Pairing of 4 active protons in orbits of a spherical Nilsson potential: quasi-spin bounds

Above a frozen core, the model keeps five levels (1s1/2, 0f7/2, 0f5/2, 1p3/2, 1p1/2) at ε = 0, 4.3, 7.7, 8.1, 9.6 MeV, with room for Ω = 1, 4, 3, 2, 1 time-reversed pairs. All 4 protons are paired (seniority 0). With p_j pairs in level j, and S₊ = Σ S_j₊ creating a pair in any state,
H = 8.6 p₂ + 15.4 p₃ + 16.2 p₄ + 19.2 p₅ − G S₊S₋, G = 4 MeV.
Bound the lowest energy E in this sector.

Bounds are rounded outwards (lower ones down, upper ones up), and the terms that go into them to the safe side. Gaps come from the printed numbers, unless stated otherwise.

The levels are quasi-spins 1/2, 2, 3/2, 1, 1/2, with S_j₊S_j₋ = p_j(Ω_j − p_j + 1). The Fermi sea p = (1, 1, 0, 0, 0) gives E ≤ 8.6 − 4·(1·1 + 1·4) = −11.4. The total quasi-spin is ≤ 11/2, so its Casimir gives S₊S₋ ≤ 2·10 = 20 and E ≥ 8.6 − 4·20 = −71.4. The state φ that attains 20 fills each level to 2/11, and has energy (2/11)·132.2 − 80 ≤ −55.9.

Cauchy–Schwarz. With weights w = 0.122, 0.387, 0.25, 0.164, 0.077 of sum 1, S₊S₋ ≤ Σ S_j₊S_j₋/w_j, so H ≥ Σ f_j(p_j) with convex f_j:
f₁ = −(4/0.122) p(2 − p), increments −32.8
f₂ = 8.6 p − (4/0.387) p(5 − p), increments −32.7, −12.1, 8.6, 29.3
f₃ = 15.4 p − (4/0.25) p(4 − p), increments −32.6, −0.6, 31.4
f₄ = 16.2 p − (4/0.164) p(3 − p), increments −32.6, 16.2
f₅ = 19.2 p − (4/0.077) p(2 − p), increments −32.7
The 2 smallest increments end at −32.7 (next: −32.7) and give p = (1, 0, 0, 0, 1), so E ≥ −32.79 + 0 + 0 + 0 − 32.75 ≥ −65.6.

Pair vibrations (RPA). Close the lowest level, with one pair and energy 0. Let b = S_j₋/√Ω_j above and S_j₊/√Ω_j below. Then b†b is at most the number of excitations and [b, b†] ≤ 1, so Bogoliubov's sum of squares for true bosons, if stable, still bounds H from below. Give the bosons the coupling 0.6, and bound the other 3.4 of G by the Casimir. The modes solve
1/z + 4/(8.6 − z) + 3/(15.4 − z) + 2/(16.2 − z) + 1/(19.2 − z) = 1/0.6.
At z = 4.29 the left side is at most 0.2332 + 0.9281 + 0.2701 + 0.1680 + 0.0671 < 1/0.6, so this chemical potential is stable, and the root below that is ≤ 1.43. Its shift from the closed level gives the zero-point energy, and the extra pair counts at the chemical potential, so E ≥ 0 + 4.29 − (1.43 − 0) − 3.4·20 ≥ −65.2.

Schur complement. The state φ draws 2 of 11 places without replacement, so its energy variance is (2·9/10)·[1900.84/11 − (132.2/11)²] ≤ 51.061. Orthogonal to φ the quasi-spin is ≤ 9/2, so S₊S₋ ≤ 1·9 and H ≥ 8.6 − 4·9 = −27.4. With φ's energy rounded down, the lower root of (−55.964 − E)(−27.4 − E) = 51.061 gives E ≥ −57.652.

Barta. No off-diagonal element of H is positive, so E is at least the least local energy Hψ/ψ of any ψ > 0. With the amplitude Π x_j^p_j on each placement of the 2 pairs, Hψ/ψ = Σ 2ε_j p_j − G[2 + (Σ p_j/x_j)(Σ (Ω_j − p_j) x_j)]. For x = 1, 0.7966, 0.6839, 0.6727, 0.6336, the five lowest of the 13 fillings p and the highest are
(0, 2, 0, 0, 0): 17.2 − 4·(2 + 2.51068·6.6239) ≥ −57.322
(0, 0, 0, 1, 1): 35.4 − 4·(2 + 3.06483·6.9108) ≥ −57.322
(1, 1, 0, 0, 0): 8.6 − 4·(2 + 2.25534·6.4205) ≥ −57.322
(0, 0, 0, 2, 0): 32.4 − 4·(2 + 2.973094·6.8717) ≥ −57.321
(0, 0, 2, 0, 0): 30.8 − 4·(2 + 2.92441·6.8493) ≥ −57.321
(1, 0, 0, 0, 1): 19.2 − 4·(2 + 2.57829·6.5835) ≥ −56.697
So E ≥ −57.322.

The projected BCS state (S₁₊ + 0.8 S₂₊ + 0.69 S₃₊ + 0.68 S₄₊ + 0.63 S₅₊)²|0⟩/2! has a squared norm of about 18.0, the t² coefficient of (1 + t) (1 + 0.64 t)⁴ (1 + 0.4761 t)³ (1 + 0.4624 t)² (1 + 0.3969 t). It has ⟨p⟩ ≈ 0.296, 0.808, 0.464, 0.301, 0.131 and, from unrounded values, Σ 2ε_j⟨p_j⟩ ≤ 21.4867 and ⟨S₊S₋⟩ ≥ 19.6737, so E ≤ 21.4867 − 4·19.6737 ≤ −57.208. Barta's least and greatest local energies Hψ/ψ for a converged ψ > 0 (13 components, 10 ms) give −57.210 ≤ E ≤ −57.209, with ⟨p⟩ ≈ 0.296, 0.812, 0.461, 0.298, 0.133. That upper bound is a gain of 45.809 MeV on the sea, of which this projected state misses 0.0022%.

The column G = 4 gives the gap from each lower bound above to −57.209, as a share of that gain. The other two use their own gains, and retuned, unrounded bounds.
method | G = 1 | G = 4 | G = 16 | time
Casimir | 196% | 31% | 6.7% | <1 ms
Cauchy–Schwarz | 75% | 18% | 14% | 40 ms
bosons | 72% | 17% | 3.9% | 0.1 s
Schur | 83% | 0.97% | 0.0098% | <1 ms
Barta | 10% | 0.25% | 0.011% | 20 ms